Two unequal rooms joined by one door

The hard box 0 < x < 8, 0 < y < 9 has a thin hard wall at x = 5, open for 0 < y < 3. Bound the lowest levels of the continuum −∇².

Bounds, including those on the lowest level's shift, are rounded outwards (lower ones down, upper ones up). Gaps, percentages and the shift come from the printed numbers.

Without the wall, the first levels are 145π²/5184 = 0.2761 and 337π²/5184 = 0.6416. With the door shut, the first is 106π²/2025 = 0.51663. At energy E, the mode sin qy with q = mπ/9 has κ = √(q² − E), and with unit value at the wall and zero at both ends, its slope drops there by D = κ(coth 5κ + coth 3κ).

Weinstein's method lowers the levels by relaxing ψ = 0 on the wall to the single condition ∫gψ dy = 0. Take g = 6 on (3, 3.25) and 1 on (3.25, 9), so that G = ∫g sin qy dy = [6 cos(3q) − 5 cos(13q/4) − cos(9q)]/q. At E = 0.48:

m | κ | D | G | G²/D ≤
1 | 0.598459i | −4.115 | 5.4056 | −7.100
2 | 0.08595 | 0.5529 | −1.126 | 2.294
3 | 0.7853 | 1.585 | −0.163 | 0.017
4 | 1.212 | 2.426 | −2.243 | 2.074
5 | 1.602 | 3.204 | −0.055 | 0.001
6 | 1.9765 | 3.953 | 0.320 | 0.026
7 | 2.343 | 4.686 | 1.8154 | 0.704
8 | 2.705 | 5.410 | 0.250 | 0.012
9 | 3.064 | 6.128 | −0.466 | 0.036
10 | 3.421 | 6.842 | −1.636 | 0.392

The later terms add at most 1.380, for a total of at most −0.164. A negative total means that the constraint removes the one level below E, so λ₁ ≥ 0.48. From above, let ψ solve −∇²ψ = Eψ in each room. Across the door it is piecewise linear, with 0 at the ends and 1 at 1.5 and 1 at 2.5. Its transform is F = [2/3 sin(3q/2) + 2 sin(5q/2) − 2 sin(3q)]/q². At E = 0.498:

m | κ | D | F | F²D ≤
1 | 0.613313i | −8.328 | 1.0946 | −9.978
2 | 0.10302i | 0.5046 | 1.672 | 1.411
3 | 0.7737 | 1.563 | 1.5198 | 3.611
4 | 1.2048 | 2.411 | 0.834 | 1.677
5 | 1.5963 | 3.193 | 0.061 | 0.012
6 | 1.97193 | 3.9439 | −0.39486 | 0.615
7 | 2.3393 | 4.679 | −0.4041 | 0.765
8 | 2.702 | 5.404 | −0.1313 | 0.094
9 | 3.0613 | 6.123 | 0.135 | 0.112
10 | 3.4186 | 6.837 | 0.2003 | 0.275

The later terms add at most 1.169, for a total of at most −0.237. This has the sign of ∫|∇ψ|² − Eψ², so λ₁ ≤ 0.498. With several functions of each kind the sums become matrices, whose negative eigenvalues count the levels. The first row below starts afresh, with a constant g on each piece of wall and a single hat function in each door, and later rows subdivide these, most finely near the wall's tips.

functions g, ψ | λ₁ | λ₂ | λ₃ | λ₄ | λ₁'s gap/shift | time
1, 1 | 0.452 to 0.504 | 0.670 to 0.833 | 1.012 to 1.108 | 1.25 to 1.36 | 246% | 0.1 s
4, 3 | 0.4931 to 0.4967 | 0.797 to 0.816 | 1.063 to 1.078 | 1.328 to 1.352 | 17% | 0.1 s
8, 7 | 0.49503 to 0.49571 | 0.8095 to 0.8121 | 1.069 to 1.073 | 1.346 to 1.349 | 3.2% | 0.2 s
16, 15 | 0.495385 to 0.495450 | 0.8109 to 0.8113 | 1.070 to 1.072 | 1.347 to 1.348 | 0.31% | 0.2 s

The shift of λ₁ from the shut room is 0.02118 to 0.02125, and the table divides by the first. That is 8.8% of what removing the wall would give, with 33% of it open.